Replacing the long-range repulsion in an 11-dot piece of the triangular lattice by a short-range lower bound

The dots, with one orbital each, lie on a triangular grid:

   1   2
 3   4   5   6
   7   8       9
        10  11

The 17 nearest-neighbour bonds are 1–2, 3–4–5–6, 7–8, 10–11, 1–3, 1–4, 2–4, 2–5, 3–7, 4–7, 4–8, 5–8, 6–9, 8–10 and 9–11. The Hamiltonian is H = −t Σ hᵢⱼ + U Σ nᵢ↑nᵢ↓ + Σ Vᵢⱼnᵢnⱼ, where hᵢⱼ = Σσ (c†ᵢσ cⱼσ + h.c.) hops along a bond. Here t = 1 and U = 12, so energies are in units of t. The last sum has each pair of dots once. At r spacings apart, Vᵢⱼ is 6/r rounded to 0.01.

E₀ is the lowest energy of this finite extended Hubbard model with four electrons. How much of the repulsion can a short-range model keep, while staying below it as an operator?

Bounds are rounded outwards (lower ones down, upper ones up), and the uniform repulsion W is rounded down. Errors come from the printed numbers.

Up to one-body terms the repulsion is ½Σᵢⱼ Vᵢⱼnᵢnⱼ, with Vᵢᵢ = U. Its rows for inequivalent dots are:
dot 1: 12.00, 6.00, 6.00, 6.00, 3.46, 2.27, 3.46, 3.00, 1.73, 2.00, 1.66
dot 2: 6.00, 12.00, 3.46, 6.00, 6.00, 3.46, 3.00, 3.46, 2.27, 2.27, 2.00
dot 4: 6.00, 6.00, 6.00, 12.00, 6.00, 3.00, 6.00, 6.00, 2.27, 3.00, 2.27
dot 5: 3.46, 6.00, 3.00, 6.00, 12.00, 6.00, 3.46, 6.00, 3.46, 3.46, 3.00
dot 6: 2.27, 3.46, 2.00, 3.00, 6.00, 12.00, 2.27, 3.46, 6.00, 3.00, 3.46
dot 9: 1.73, 2.27, 1.66, 2.27, 3.46, 6.00, 2.00, 3.00, 12.00, 3.46, 6.00

Put xᵢ = nᵢ − ρᵢ, with ρ = (0.44, 0.33, 0.44, 0.3, 0.12, 0.47, 0.33, 0.12, 0.49, 0.47, 0.49) rounded from the symmetry-averaged density of H's numerical ground state, so that Σxᵢ = 0; all eigenvalues below are on such neutral vectors. If V − W is positive semidefinite on them, dropping ½x·(V − W)x can only lower the energy. This is Onsager's argument, and it leaves the repulsion W and a one-body potential. The simpler model's ground state, tried in the full H, also gives an upper bound. A uniform on-site W can be as large as V's least eigenvalue, 3.520, whose charge pattern is (0.22, −0.28, −0.22, 0.00, 0.49, −0.28, 0.28, −0.49, 0.22, 0.28, −0.22). With W = 3.52, the dropped term's mean in H's numerical ground state is spread over V's eigenvectors as follows.

eigenvalue v | ⟨x²⟩ along it | ½(v − 3.52)⟨x²⟩
3.520 | 0.2976 | 0.000
4.205 | 0.2621 | 0.090
4.413 | 0.5325 | 0.238
5.363 | 0.2918 | 0.269
5.424 | 0.2970 | 0.283
6.321 | 0.3140 | 0.440
9.327 | 0.1502 | 0.436
11.021 | 0.1630 | 0.611
13.316 | 0.1200 | 0.588
19.384 | 0.0373 | 0.296

A small semidefinite program then chooses, for each of three ranges, a W that is positive semidefinite on neutral vectors and makes that mean nearly least, and V − W ⪰ 0 is checked exactly after rounding. The table has one entry of each symmetry class where some W isn't 0.

dot or pair | V | W on-site | W up to one bond | W up to two bonds
1 | 12.00 | 4.01 | 7.46 | 11.01
2 | 12.00 | 5.00 | 8.00 | 9.95
4 | 12.00 | 4.51 | 7.62 | 9.93
5 | 12.00 | 0.30 | 6.95 | 8.32
6 | 12.00 | 5.35 | 6.28 | 8.26
9 | 12.00 | 3.74 | 7.67 | 9.40
1–2 | 6.00 | 0 | 2.29 | 4.54
1–3 | 6.00 | 0 | 1.71 | 5.17
1–4 | 6.00 | 0 | 1.84 | 4.52
2–4 | 6.00 | 0 | 2.09 | 4.08
2–5 | 6.00 | 0 | 2.02 | 3.19
4–5 | 6.00 | 0 | 2.01 | 3.16
5–6 | 6.00 | 0 | 1.40 | 2.38
5–8 | 6.00 | 0 | 2.09 | 2.42
6–9 | 6.00 | 0 | 1.51 | 2.91
9–11 | 6.00 | 0 | 2.14 | 3.62
1–5 | 3.46 | 0 | 0 | 1.15
1–7 | 3.46 | 0 | 0 | 2.23
1–8 | 3.00 | 0 | 0 | 0.78
2–6 | 3.46 | 0 | 0 | 0.58
2–7 | 3.00 | 0 | 0 | 1.47
2–8 | 3.46 | 0 | 0 | 0.86
4–6 | 3.00 | 0 | 0 | 0.29
5–9 | 3.46 | 0 | 0 | 0.35
5–10 | 3.46 | 0 | 0 | 0.09
6–11 | 3.46 | 0 | 0 | 0.70

Each interacting model's energy is certified by Cholesky factorization in every spin sector, in about 0.9 s. The best determinant found, which breaks spin symmetry with |n↑ − n↓| up to 0.51, gives 10.444, which is 0.819 above the last row's upper bound. Errors are measured from that bound, as shares of this correlation energy.

W | largest eigenvalue of V − W | dropped term's mean in H's state | Σ⟨nᵢ↑nᵢ↓⟩ in the simpler model | E₀ ≥ | E₀ ≤ | lower bound's error
none (Hartree) | 19.38 | 7.589 | 0.37 | 0.364 | 13.567 | 1131%
uniform on-site | 15.86 | 3.251 | 0.14 | 5.754 | 10.598 | 473%
on-site | 15.14 | 2.502 | 0.18 | 5.890 | 12.267 | 456%
up to one bond | 7.93 | 0.699 | 0.06 | 8.860 | 9.705 | 93%
up to two bonds | 1.58 | 0.134 | 0.06 | 9.486 | 9.630 | 17%
all of V | 0.00 | 0.000 | 0.06 | 9.624 | 9.625 | –

A lower bound loses the dropped mean plus whatever the simpler model gains by relaxing: in the row “on-site”, 2.502 + 1.233 = 3.735. Cutting V off in the fluctuations x, while keeping the one-body potential, isn't safe. Taking U alone or U and the bonds' Vᵢⱼ as W leaves least eigenvalues of −8.48 and −8.07 in V − W, and gives energies of about 16.363 and 9.286, the first of which is above E₀.